A quantum dot of 19 unit cubes in two layers

Layer 1:
· · · A ·
· B C D ·
E F G H I
J K L M ·

Layer 2:
· · · · ·
· N · · ·
· O P Q ·
· · R S ·

Layers are stacked along z, with x to the right and y up the page. Bound the lowest eigenvalue λ of the continuum −∇² in the union of A to S, with ψ = 0 on its surface. Where is the coarse lower bound's slack?

Bounds are rounded outwards (lower ones down, upper ones up). Gaps come from the printed bounds.

Enlarging the dot lowers λ, so the enclosing 5×4×2 box gives λ ≥ π²(1/25 + 1/16 + 1/4) ≥ 3.479. The ball of the same volume 19, with a radius just under 1.6554, lies lower too (Faber–Krahn), so λ ≥ π²/1.6554² ≥ 3.601. Along a wall-to-wall chord of length ℓ, the kinetic energy is at least π²/ℓ² per unit probability. Summed over the axis-parallel chords through a point, 1/ℓ² is 1/25 + 1/16 + 1/4 = 141/400 in H; 1/16 + 1/16 + 1/4 = 3/8 in M; 1/25 + 1/9 + 1/4 = 361/900 in F and G; 1/16 + 1/9 + 1/4 = 61/144 in L; 1/9 + 1/9 + 1/4 = 17/36 in B; 1/9 + 1/4 + 1/4 = 11/18 in O, P and Q; and no less in A, C, D, E, I, J, K, N, R and S. So λ ≥ 141π²/400 ≥ 3.479.

A plane section, which costs at least its own lowest level (certified separately), can replace two of the chords. Each cube then pays for its section and for the chord normal to it.

normal | sections and their lower bounds | a cheapest cube | λ ≥
x | ADHMQS, BFKNO, CGLPR 4.69; EJ 12.33; I 19.73 | F: 4.69 + π²/25 | 5.08
y | EFGHIOPQ 3.43; JKLMRS 4.69; BCDN 9.35; A 19.73 | H: 3.43 + π²/16 | 4.04
z | ABCDEFGHIJKLM 1.87; NOPQRS 4.66 | B: 1.87 + π²/4 | 4.33

The inscribed 2×2×2 box GHLMPQRS gives λ ≤ 3π²/4 ≤ 7.403. A better trial state mixes the normalized ground states of four boxes, each extended by zero: u₁ on GHLMPQRS (2×2×2, level 7.403), u₂ on BCDFGHKLM (3×3×1, level 12.07), u₃ on FGHOPQ (3×1×2, level 13.44) and u₄ on EFGHI (5×1×1, level 20.14). Where they overlap, (∫uᵢuⱼ, ∫∇uᵢ·∇uⱼ) is (0.394, 1.84) for u₁u₂; (0.486, 2.94) for u₁u₃; (0.266, 1.41) for u₁u₄; (0.429, 2.01) for u₂u₃; (0.649, 7.37) for u₂u₄; (0.544, 6.92) for u₃u₄. These are rounded to the safe side, and ψ = 10u₁ + 3u₂ + 2u₃ − u₄ has ∫ψ² ≥ 150.838 and ∫|∇ψ|² ≤ 1074.85, so λ ≤ 7.126.

Hersch's method gives each shared face its own number p, and adds p∫ψ² over that face to the energy on one side and −p∫ψ² on the other, which changes nothing in total. Each cube then separates into intervals with these Robin coefficients at their ends (∞ at walls), and λ is at least the lowest cube's level. The table gives each interval's two coefficients and its ground state, with rounded constants and coordinates measured within the cube, and adds up the exact levels, each rounded down.

cube | x ends: ground state | y | z | level ≥
A | (∞, ∞): sin(πx) | (−3.7, ∞): sinh(3.70(1−y)) | (∞, ∞): sin(πz) | 9.86 − 13.66 + 9.86 = 6.06
B | (∞, 0.3): sin(1.74x) | (−1.3, ∞): sinh(0.978(1−y)) | (∞, 0.9): sin(1.99z) | 3.03 − 0.96 + 3.97 = 6.04
C | (−0.3, 0.2): cosh(0.407(1−x) + 0.54) | (−2, ∞): sinh(1.92(1−y)) | (∞, ∞): sin(πz) | −0.17 − 3.67 + 9.86 = 6.02
D | (−0.2, ∞): sin(1.43(1−x)) | (−2.4, 3.7): sinh(2.39(1−y) + 0.77) | (∞, ∞): sin(πz) | 2.05 − 5.72 + 9.86 = 6.19
E | (∞, −2.9): sinh(2.88x) | (1.6, ∞): sin(2.20(1−y)) | (∞, ∞): sin(πz) | −8.31 + 4.83 + 9.86 = 6.38
F | (2.9, −0.8): sinh(0.360x + 0.12) | (1.3, 1.3): cos(1.46y − 0.73) | (∞, 0.9): sin(1.99z) | −0.13 + 2.12 + 3.97 = 5.96
G | (0.8, 0.4): cos(1.03x − 0.66) | (0.3, 2): sin(1.25(1−y) + 0.56) | (∞, 0.5): sin(1.84z) | 1.06 + 1.55 + 3.37 = 5.98
H | (−0.4, 3.7): sin(0.916(1−x) + 0.24) | (0.4, 2.4): sin(1.35(1−y) + 0.51) | (∞, 0.5): sin(1.84z) | 0.83 + 1.81 + 3.37 = 6.01
I | (−3.7, ∞): sinh(3.70(1−x)) | (∞, ∞): sin(πy) | (∞, ∞): sin(πz) | −13.66 + 9.86 + 9.86 = 6.06
J | (∞, −1.5): sinh(1.29x) | (∞, −1.6): sinh(1.43y) | (∞, ∞): sin(πz) | −1.66 − 2.04 + 9.86 = 6.16
K | (1.5, −1.7): cosh(1.71x + 1.4) | (∞, −1.3): sinh(0.978y) | (∞, ∞): sin(πz) | −2.92 − 0.96 + 9.86 = 5.98
L | (1.7, 0.2): cos(1.15x − 0.98) | (∞, −0.3): sin(1.35y) | (∞, 0.2): sin(1.69z) | 1.31 + 1.82 + 2.85 = 5.98
M | (−0.2, ∞): sin(1.43(1−x)) | (∞, −0.4): sin(1.26y) | (∞, 0): sin(πz/2) | 2.05 + 1.59 + 2.46 = 6.10
N | (∞, ∞): sin(πx) | (−2.1, ∞): sinh(2.03(1−y)) | (−0.9, ∞): sin(0.542(1−z)) | 9.86 − 4.12 + 0.29 = 6.03
O | (∞, −0.8): sin(0.759x) | (∞, 2.1): sin(2.31y) | (−0.9, ∞): sin(0.542(1−z)) | 0.57 + 5.33 + 0.29 = 6.19
P | (0.8, 0.3): cos(0.981x − 0.68) | (0.7, ∞): sin(1.92(1−y)) | (−0.5, ∞): sin(1.17(1−z)) | 0.96 + 3.68 + 1.35 = 5.99
Q | (−0.3, ∞): sin(1.35(1−x)) | (0.2, ∞): sin(1.69(1−y)) | (−0.5, ∞): sin(1.17(1−z)) | 1.82 + 2.85 + 1.35 = 6.02
R | (∞, 0.4): sin(1.79x) | (∞, −0.7): sin(0.921y) | (−0.2, ∞): sin(1.43(1−z)) | 3.20 + 0.84 + 2.05 = 6.09
S | (−0.4, ∞): sin(1.26(1−x)) | (∞, −0.2): sin(1.43y) | (0, ∞): cos(πz/2) | 1.59 + 2.05 + 2.46 = 6.10

Hence λ ≥ 5.96, set by F, which beats the planes' 5.08. Subdividing tightens this. Each row below uses the optimal p on its grid for the lower bound, and Rayleigh–Ritz with piecewise triquadratic functions for the upper one. Graded parts grow as 1:3:5 from both ends.

parts per side | numbers p | functions | lower | upper | gap/upper | time
1 | 29 | 61 | 6.03 | 6.67 | 9.6% | 10 ms
2 equal | 344 | 811 | 6.22 | 6.56 | 5.2% | 70 ms
4 equal | 3200 | 8023 | 6.36 | 6.53 | 2.6% | 1.2 s
4 graded | 3200 | 8023 | 6.40 | 6.52 | 1.8% | 1.1 s
6 graded | 11304 | 28931 | 6.448 | 6.504 | 0.86% | 8.6 s

With undivided cubes, the best p makes all 19 levels equal, and their Lagrange multipliers act as probabilities. On the best trial state the 19 inequalities have a total slack of 6.504 − 6.03 ≈ 0.47. The shares, uncertified, are:

cube | multiplier | trial probability | slack
G | 21.4% | 21.1% | 23.5%
P | 14.5% | 13.8% | 18.9%
H | 10.6% | 12.1% | 14.8%
L | 10.7% | 12.0% | 10.4%
R | 8.4% | 9.0% | 4.2%
Q | 6.9% | 8.6% | 1.8%
M | 5.7% | 7.8% | 0.5%
S | 5.9% | 7.1% | 0.7%
F | 6.6% | 3.9% | 7.8%
O | 3.2% | 1.5% | 7.8%
C | 1.8% | 1.0% | 2.7%
K | 1.3% | 0.8% | 2.4%
B | 1.3% | 0.5% | 1.6%
D | 0.7% | 0.5% | 1.1%
N | 0.6% | 0.1% | 0.8%
I | 0.2% | 0.1% | 0.8%
the other three together | 0.2% | 0.1% | 0.2%